A moment bootstrap for the two-orbital Kanamori model on the honeycomb lattice at n = 1

Spin-½ electrons move on an infinite two-dimensional lattice with sites A and B in each cell. Each site i also has a second orbital, labelled i′. Each cell's bonds, with the far end's cell offset in brackets, are A–B, B–A(1,0), B–A(0,1). Each site has three bonds.

  H = Σ_bonds [−t T_ij − t′ T_i′j′] + Σ_sites [U d_i + U₂ d_i′ + U′ n_i n_i′ − J_H(2 S_i·S_i′ + (1/2) n_i n_i′ − P_ii′)],

with T_ij = Σ_σ (c†_iσ c_jσ + h.c.), n_i = n_i↑ + n_i↓, d_i = n_i↑ n_i↓, S_i the spin at i and P_ij = c†_i↑ c†_i↓ c_j↓ c_j↑ + h.c. Here t = 1, t′ = 0.2, U = 4, U₂ = 4, U′ = 2 and J_H = 1. There is n = 1 electron per site, and e is the ground-state energy per site. Which families of operators raise the lower bound on e most?

Bounds on e are rounded outwards (lower ones down, upper ones up). Gaps and percentages come from the rounded bounds.

For any operators O_a, the matrix ⟨O_a† O_b⟩ is positive semidefinite. The expectation values (moments) of a ground state averaged over the symmetries of H obey this. So the least energy of all symmetric moments that do, and that have the given density, is a lower bound, which a sum of squares certifies. Sites are named by position, so B10 is site B of cell (1,0). The equations of motion
  [c↑(A11), H] = −[c↑(B01) + c↑(B10) + c↑(B11)] + 4 n↓(A11) c↑(A11) + 1.5 n(A11′) c↑(A11) − (S(A11′)·σ c(A11))↑ + c†↓(A11) c↓(A11′) c↑(A11′),
  [c↑(A11′), H] = −0.2 [c↑(B01′) + c↑(B10′) + c↑(B11′)] + 4 n↓(A11′) c↑(A11′) + 1.5 n(A11) c↑(A11′) − (S(A11)·σ c(A11′))↑ + c†↓(A11′) c↓(A11) c↑(A11)
suggest which O to try, with σ the Pauli matrices.

Positive density matrices on single bonds, kept throughout, give e ≥ −2.1837. At that optimum the amplitudes g = ⟨c†_i↑ c_j↑⟩ around the unprimed orbital of a site have Σg² = 3 × 0.473² ≈ 0.671, above Pauli's limit ⟨n↑⟩(1 − ⟨n↑⟩) = 0.497 × 0.503 ≈ 0.250. Operators are taken from windows: those of radius 0 and 1, counted in bonds, around the sites A00 B00 hold 2 and 6 sites. Taking as O every c_i and c†_i in the largest window gives −1.5613. That optimum has Σg² = 3 × 0.2846² ≈ 0.243. The orbital is empty, spin up, spin down or doubly occupied with probabilities 0.091, 0.433, 0.433 and 0.043, for which Cauchy–Schwarz allows 0.433(√0.091 + √0.043)² ≈ 0.112, so no state has these moments. Adding all on-site c†cc gives −1.1887.

Upper bounds come from trial states. Uncorrelated sites, filled at random so as to minimize just the on-site terms, have energy 0. A Hartree–Fock state in a tripled cell (local spins up to 0.36 per orbital, a net spin of 0.33 per site, orbital occupations that differ by up to 0.72 on equivalent sites) gives e ≤ −0.7346. Separate strips holding 13/15 of the bonds, in matrix-product states of bond dimension 120, give e ≤ −0.7688. A gap is the distance from a lower bound to −0.7688, relative to the energy 0.7688 gained over the uncorrelated sites.

Each round now tries every remaining family and keeps the best. One-site operators fill the window of radius 1, and the others that of radius 0, which has 1 bond. Here a pair i, j is a bond; ñ_i = n_i − 1; b_iσ = (2n_i,−σ − 1)c_iσ. Adjoints and all spin components are included, and an index may be primed. A ground state also has ⟨[H, O]⟩ = 0, which is tried for number-conserving O of low degree whose equation needs no new moments. Each entry is the rise of the rounded lower bound, in percent of the distance 0.4199 from −1.1887 to the upper bound, and 0 stands for anything under 0.05.
family | new moments at first | round 1 | round 2 | round 3 | round 4 | round 5 | round 6
{n_i, n_i², S_i S_i′, c†_i c_i′, S_i, c†_i c_j} | 144 | 0.5 | 1.0 | 0.9 | 0.2 | 0.1 | 0.1
{c_i c_i, c_i c_j} | 37 | 0 | 0 | 0 | 0 | 0 | 0
ñ_i c_j | 78 | 1.5 | 1.5 | 1.6 | kept | kept | kept
S_i c_j | 94 | 4.0 | kept | kept | kept | kept | kept
c†_i c_j c_j | 78 | 0.4 | 0.1 | 0.1 | 0.2 | 0.3 | kept
S_i S_j | 0 | 0 | 0 | 0 | 0 | 0 | 0
{c†_i b_j, b†_i b_j} | 0 | 0 | 0 | 0 | 0 | 0 | 0
S_i b_j | 94 | 3.8 | 1.7 | kept | kept | kept | kept
ñ_i b_j | 78 | 2.7 | 0.8 | 0.7 | 0.4 | kept | kept
⟨[H, O]⟩ = 0 | 0 | 0 | 0 | 0 | 0.1 | 0.1 | 0.2
Most of what ñ_i b_j offered in round 1 is also supplied by S_i c_j.

In the ladder each row adds to those above it. The last columns are some uncertified means at one optimum. Sums and limits use their unrounded values.
added | moments | largest matrix | seconds for this solve alone | lower bound | gap | d_i | n_i n_i′ | S_i·S_i′ | T_ij | T_i′j′ | Σg² | its Cauchy–Schwarz limit
bonds only | 512 | 36 | 0.5 | −2.1837 | 184% | 0.172 | 0.000 | 0.000 | 1.892 | 0.006 | 0.671 | 0.228
c_i | 521 | 36 | 0.8 | −1.5613 | 103% | 0.043 | 0.012 | 0.003 | 1.138 | 0.090 | 0.243 | 0.112
on-site c†cc | 686 | 60 | 1 | −1.1887 | 55% | 0.039 | 0.146 | 0.028 | 0.895 | 0.532 | 0.150 | 0.187
S_i c_j | 780 | 68 | 2 | −1.1721 | 52% | 0.047 | 0.137 | 0.023 | 0.906 | 0.518 | 0.154 | 0.195
S_i b_j | 866 | 76 | 2 | −1.1651 | 52% | 0.050 | 0.136 | 0.023 | 0.908 | 0.513 | 0.155 | 0.197
ñ_i c_j | 944 | 84 | 2 | −1.1584 | 51% | 0.048 | 0.143 | 0.023 | 0.903 | 0.523 | 0.153 | 0.197
ñ_i b_j | 1014 | 92 | 2 | −1.1569 | 50% | 0.049 | 0.143 | 0.024 | 0.903 | 0.522 | 0.153 | 0.197
c†_i c_j c_j | 1092 | 100 | 2 | −1.1557 | 50% | 0.049 | 0.144 | 0.024 | 0.903 | 0.522 | 0.153 | 0.197
⟨[H, O]⟩ = 0 | 1092 | 100 | 2 | −1.1549 | 50% | 0.049 | 0.144 | 0.025 | 0.903 | 0.522 | 0.153 | 0.198
all the others at once | 1381 | 100 | 4 | −1.1543 | 50% | 0.049 | 0.144 | 0.025 | 0.902 | 0.521 | 0.153 | 0.198
A spin with three neighbours has Σ_j S_i·S_j ≥ −1.25. In the row 'c_i', the unprimed orbital of a site holds a spin with probability 0.866, which allows −1.083, yet the sum is −1.863. The later rows respect this to 0.01 on that orbital.

From the bound −1.1549 after round 6, leaving out c_i costs 0.4569; on-site c†cc costs 0.1882; S_i c_j costs 0.0106; ñ_i c_j costs 0.0063; S_i b_j costs 0.0042; ñ_i b_j costs 0.0017; c†_i c_j c_j costs 0.0016; ⟨[H, O]⟩ = 0 costs 0.0008.

The gap 0.3855 of the best bound splits among the terms of H by the difference of their uncertified means:
term | coefficient per site | mean in the bound | in the best trial state | part of the gap
T_ij | −1.5 | 0.9025 | 0.6927 | 0.315
T_i′j′ | −0.3 | 0.5206 | 0.2809 | 0.072
Five smaller terms, not listed, make up −0.001.

Result: −1.1543 ≤ e ≤ −0.7688, a gap of 50%. The best mean-field energy found, −0.7346, is too high by 0.0342 to 0.4197.